Seven strictly correlated electrons in a dome-shaped dot

In the continuous plane, seven electrons have a density ρ ∝ (1 − r²/4)² for r < 2. Pairs at distance d repel with w = 1/d − 1/√(d² + 16). V is the least mean repulsion of any plan, a joint distribution of the 7 positions with density ρ.

Bounds on V are rounded outwards (lower ones down, upper ones up), and percentages come from the printed numbers unless stated otherwise.

A first bound uses only ∫r²ρ = 7·1 = 7. As Σ_{i<j} d² = 7Σ|r_i|² − |Σr_i|², the mean d² of the 21 pairs is at most (1/3)·7 ≈ 2.33, and since w is falling and convex in d², V is at least 21 times w at that d²: V ≥ 8.8.

Upper bounds. The mean number N(r) within r is 1, 2, … at r = 0.448, 0.651, 0.825, 0.992, 1.17, 1.38. Cut ρ into 1400 thin annuli of equal weight, deal them into 200 equally likely configurations, optimize each one's angles and rotate it at random. Placing electrons at N(r) = t, 1 + t, 2 + t, … for 0 < t < 1 gives V ≤ 11.7990, the zigzag t, 2 − t, 2 + t, 4 − t, 4 + t, … gives 11.7111, and annealing the deal gives 11.6894 (5 s).

Lower bounds. Suppose w ≥ g = u(r) + u(r′) + Σ_{l≤L} K_l(r, r′) cos lθ at all radii and mutual angles θ, where each kernel K_l is positive semidefinite. Summed over all pairs and self-pairs, its term is a sum of squared multipole moments, which average at least those of ρ (zero for l > 0). So V ≥ 6∫ρu + ½∬ρρK₀ − ½Σ∫ρK_l(r, r). A semidefinite program finds g in 18 radial splines, and interval arithmetic checks it everywhere, lowering it slightly where needed. Gaps to the best plan are relative to its repulsion:
L | unknowns | V ≥ | gap | time | g at r = r′ = 0.91
0 | 171 | 7.8645 | 33% | 4 s | 0.322
1 | 342 | 10.6738 | 8.7% | 6 s | 0.531 + 0.287 cos θ
2 | 513 | 11.4785 | 1.8% | 7 s | 0.650 + 0.449 cos θ + 0.121 cos 2θ
3 | 684 | 11.6577 | 0.27% | 7 s | 0.716 + 0.546 cos θ + 0.192 cos 2θ + 0.047 cos 3θ
4 | 855 | 11.6708 | 0.16% | 8 s | 0.740 + 0.583 cos θ + 0.220 cos 2θ + 0.067 cos 3θ + 0.011 cos 4θ
6 | 1197 | 11.6717 | 0.15% | 10 s | 0.739 + 0.581 cos θ + 0.219 cos 2θ + 0.065 cos 3θ + 0.010 cos 4θ
Terms of g under 0.0005 in size are left out.

So 11.6717 ≤ V ≤ 11.6894. What follows is uncertified. In the best plan, multipole fluctuations account for 4% of the unrounded gap (l = 0), 19% (l = 1), 11% (l = 2), 2% (l = 3), 11% (l = 4) and 3% (l = 5). The rest is any other l, w − g on the plan's pairs, and discretization.

The bound's derivative approximates the Kantorovich potential v = δV/δρ; a trap −v would balance the repulsion. The last three columns are averages over the best plan, for an electron at r and for the count within r:
r | N(r) | ρ | v − v(1.7) | outward force | distance to nearest neighbour | count's variance
0.2 | 0.21 | 1.6 | 3.55 | 1.1 | 0.82 | 0.17
0.34 | 0.59 | 1.6 | 3.37 | 1.6 | 0.85 | 0.24
0.5 | 1.23 | 1.5 | 3.07 | 2.3 | 0.81 | 0.18
0.63 | 1.88 | 1.4 | 2.74 | 2.8 | 0.85 | 0.38
0.75 | 2.56 | 1.2 | 2.40 | 2.9 | 0.84 | 0.34
0.85 | 3.15 | 1.1 | 2.10 | 3.1 | 0.85 | 0.13
0.96 | 3.81 | 0.99 | 1.77 | 3.0 | 0.93 | 0.30
1.1 | 4.62 | 0.81 | 1.36 | 2.8 | 0.94 | 0.56
1.2 | 5.16 | 0.68 | 1.09 | 2.6 | 0.97 | 0.66
1.3 | 5.65 | 0.56 | 0.832 | 2.4 | 1.0 | 0.23
1.5 | 6.41 | 0.32 | 0.381 | 2.1 | 1.1 | 0.24
1.7 | 6.85 | 0.13 | 0 | 1.8 | 1.3 | 0.13

How closely the rounded series for g follow w at r = r′ = 0.91:
θ | w | L = 1 | L = 2 | L = 4 | L = 6
15° | 3.960 | 0.808 | 1.188 | 1.547 | 1.541
30° | 1.875 | 0.780 | 1.099 | 1.349 | 1.347
45° | 1.189 | 0.734 | 0.967 | 1.094 | 1.094
60° | 0.855 | 0.675 | 0.814 | 0.849 | 0.850
75° | 0.662 | 0.605 | 0.661 | 0.658 | 0.659
90° | 0.539 | 0.531 | 0.529 | 0.531 | 0.530
105° | 0.457 | 0.457 | 0.429 | 0.451 | 0.450
120° | 0.402 | 0.388 | 0.365 | 0.400 | 0.399
150° | 0.340 | 0.282 | 0.322 | 0.340 | 0.340
180° | 0.322 | 0.244 | 0.322 | 0.321 | 0.322

Each program's dual is a relaxed pair distribution. In any plan 7 + 2⟨Σ_{i<j} cos lθ⟩ is a mean square, but these distributions need to keep it nonnegative only for l ≤ L:
l | L = 1 | L = 2 | L = 4 | L = 6 | plan
1 | 0.4 | 0.2 | 0.1 | 0.1 | 0.1
2 | −29 | 1.4 | 1.8 | 1.8 | 2.1
3 | 26 | −20 | 0.7 | 0.7 | 0.3
4 | 30 | 31 | 0.8 | 1.0 | 2.8
5 | −15 | 6 | 14 | 15 | 16
6 | −2.9 | 20 | 8 | 11 | 8

Some of the plan's configurations, as radii and angles from the outermost, with their repulsion before rounding:
1.7 at 0°, 1.1 at 179°, 0.98 at 247°, 0.97 at 111°, 0.73 at 315°, 0.72 at 43°, 0.14 at 182°: repulsion 11.8
1.6 at 0°, 1.1 at 162°, 1.1 at 235°, 0.90 at 95°, 0.78 at 301°, 0.57 at 26°, 0.24 at 190°: repulsion 11.7
1.5 at 0°, 1.3 at 175°, 1.1 at 247°, 0.99 at 106°, 0.64 at 309°, 0.58 at 43°, 0.31 at 183°: repulsion 11.7
1.5 at 0°, 1.3 at 144°, 1.2 at 224°, 0.84 at 80°, 0.80 at 287°, 0.47 at 6°, 0.37 at 179°: repulsion 11.6
1.4 at 0°, 1.4 at 162°, 1.2 at 243°, 0.88 at 100°, 0.66 at 301°, 0.50 at 34°, 0.42 at 192°: repulsion 11.6